Ising model on the square lattice: how to share the energy among clusters

The infinite square lattice consists of the integer points (x, y), with metric R² = x² + y². Each site has a spin σ = ±1, and H = Σ J σᵢσⱼ − Σ h σᵢ, counting each pair once, with couplings labelled by symmetry class.

class | R² | example | pairs per site
1 | 1 | (0,0) to (1,0) | 2
2 | 2 | (0,0) to (1,1) | 2

Bound the ground-state energy per site, E₀, for (J₁, J₂, h) = (4, 1, 9), (5, 1, 16) and (5, 5, 13).

With spatial averages M = ⟨σ⟩ and C = ⟨σᵢσⱼ⟩, the energy per site is E = 2J₁C₁ + 2J₂C₂ − hM. If a cluster's energy ε averages to E over its symmetry images, then E₀ ≥ min ε. Equal shares divide each coefficient by the number of such terms in the cluster. Optimized shares, from a linear program, move weight between terms that are congruent under the lattice's symmetries. Consistent marginals also allow differences of congruent products that are not in H, which average to zero too. Every bound is checked exactly on all states. The clusters need not be nested, and a site's letter also stands for its value.

sites | cluster | terms in M, C₁, C₂ | states up to symmetry
5 | a (0,−1), b (−1,0), c (0,0), d (1,0), e (0,1) | 5, 4, 4 | 12
6 | a (0,0), b (1,0), c (2,0), d (0,1), e (1,1), f (2,1) | 6, 7, 4 | 24
9 | a (0,0), b (1,0), c (2,0), d (0,1), e (1,1), f (2,1), g (0,2), k (1,2), l (2,2) | 9, 12, 8 | 102
10 | a (−1,0), b (0,0), c (1,0), d (2,0), e (3,0), f (−1,1), g (0,1), k (1,1), l (2,1), m (3,1) | 10, 13, 8 | 288
13 | a (1,−1), b (0,0), c (1,0), d (2,0), e (−1,1), f (0,1), g (1,1), k (2,1), l (3,1), m (0,2), o (1,2), p (2,2), r (1,3) | 13, 16, 16 | 1236

The 6-site cluster can be checked by hand. The table below lists its states up to symmetry, with their sums of the terms in M, C₁, C₂, and their energies.
For (4, 1, 9), equal shares for (M, C₁, C₂) are (−3/2, 8/7, 1/2), which gives ε₁ ≥ −43/7. Adding −(1/56)(ab + bc + de + ef) + (1/28)(ad + cf), which averages to 0, gives ε₁′ ≥ −6.
For (5, 1, 16), equal shares are (−8/3, 10/7, 1/2), which gives ε₂ ≥ −194/21. Adding −(13/42)(ab + bc + de + ef) + (13/21)(ad + cf), which averages to 0, gives ε₂′ ≥ −8.
For (5, 5, 13), equal shares are (−13/6, 10/7, 5/2), which gives ε₃ ≥ −331/21. Adding (13/24)(a + c + d + f) − (13/12)(b + e) − (5/28)(ab + bc + de + ef) + (5/14)(ad + cf), which averages to 0, gives ε₃′ ≥ −10.

abcdef | sums of its terms | 14ε₁ | 28ε₁′ | 42ε₂ | 21ε₂′ | 42ε₃ | 28ε₃′
++++++ | 6, 7, 4 | 14 | 28 | −168 | −84 | 294 | 196
+++++− | 4, 3, 2 | −22 | −45 | −226 | −126 | 26 | −23
++++−+ | 4, 1, 0 | −68 | −134 | −388 | −168 | −304 | −122
++++−− | 2, 1, −2 | −40 | −81 | −206 | −116 | −332 | −201
+++−+− | 2, −1, 0 | −58 | −118 | −284 | −168 | −242 | −242
+++−−− | 0, 1, −4 | −12 | −28 | −24 | −64 | −360 | −280
++−++− | 2, 3, 0 | 6 | 14 | −44 | 4 | −2 | −42
++−+−+ | 2, −3, 2 | −76 | −151 | −362 | −168 | −152 | −61
++−+−− | 0, 1, 0 | 16 | 34 | 60 | 56 | 60 | 60
++−−++ | 2, −1, 0 | −58 | −118 | −284 | −168 | −242 | −242
++−−+− | 0, −1, −2 | −30 | −59 | −102 | −38 | −270 | −261
++−−−+ | 0, −3, 0 | −48 | −98 | −180 | −116 | −180 | −140
++−−−− | −2, 1, −2 | 44 | 87 | 242 | 108 | 32 | −19
+−++−+ | 2, −1, −4 | −86 | −168 | −368 | −132 | −662 | −280
+−++−− | 0, −1, −2 | −30 | −59 | −102 | −38 | −270 | −79
+−+−+− | 0, −7, 4 | −84 | −168 | −336 | −168 | 0 | 0
+−+−−− | −2, −1, 0 | 26 | 50 | 164 | 56 | 122 | 122
+−−+−− | −2, 3, 0 | 90 | 182 | 404 | 228 | 362 | 322
+−−−+− | −2, −3, 2 | 8 | 17 | 86 | 56 | 212 | 121
+−−−−+ | −2, −1, 0 | 26 | 50 | 164 | 56 | 122 | 122
+−−−−− | −4, 3, 2 | 146 | 291 | 670 | 322 | 754 | 523
−+−−+− | −2, −1, −4 | −2 | 0 | 80 | 92 | −298 | −280
−+−−−− | −4, 1, 0 | 100 | 202 | 508 | 280 | 424 | 242
−−−−−− | −6, 7, 4 | 266 | 532 | 1176 | 588 | 1386 | 924

For (4, 1, 9), take σ = −1 only where x + y ≡ 0 mod 2 (2-site √2×√2 cell). Its moments (M, C₁, C₂) are (0, −1, 1), so E₀ ≤ −6. The table gives a lowest state of each cluster under equal shares, and its lower bounds. Gaps, in brackets, are relative to the ordering energy (a uniformly random configuration’s energy minus this one’s), 6. Consistent marginals gain nothing over optimized shares on these clusters. An entry “same” repeats the bound to its left.

sites | lowest state | equal | optimized
5 | ++−++ | −57/5 (90%) | −19/3 (5.6%)
6 | +−++−+ | −43/7 (2.4%) | −6
9 | +−+−+−+−+ | −7 (17%) | −6
10 | +−+−+−+−+− | −6 | same
13 | ++−++−+−++−++ | −123/13 (58%) | −6

So E₀ = −6. On 5 sites equal shares pick ++−++, which, averaged over the cluster's symmetries, gives ⟨c⟩ = −1 but ⟨a⟩ = 1, although these are congruent.

For (5, 1, 16), take the structure found for (4, 1, 9). Its moments are (0, −1, 1), so E₀ ≤ −8. Gaps, in brackets, are relative to the ordering energy, 8. Consistent marginals gain nothing over optimized shares on these clusters.

sites | lowest state | equal | optimized
5 | ++−++ | −88/5 (120%) | −28/3 (17%)
6 | ++++−+ | −194/21 (15%) | −8
9 | +−+−+−+−+ | −88/9 (22%) | −8
10 | ++−+++−+−+ | −601/65 (16%) | −8
13 | ++−++−+−++−++ | −184/13 (77%) | −8

So E₀ = −8.

For (5, 5, 13), take σ = −1 only where y ≡ 0 mod 2 (2-site cell). Its moments are (0, 0, −1), so E₀ ≤ −10. Gaps, in brackets, are relative to the ordering energy, 10. Consistent marginals gain nothing over optimized shares on these clusters.

sites | lowest state | equal | optimized
5 | +−+−+ | −63/5 (26%) | −11 (10%)
6 | +−++−+ | −331/21 (58%) | −10
9 | +++−−−+++ | −43/3 (43%) | −10
10 | +−+−++−+−+ | −969/65 (49%) | −10
13 | +−+−+−+−+−+−+ | −11 (10%) | −10

So E₀ = −10.

The linear programs for the two largest clusters took 0.2 s on 10 sites and 0.8 s on 13 sites.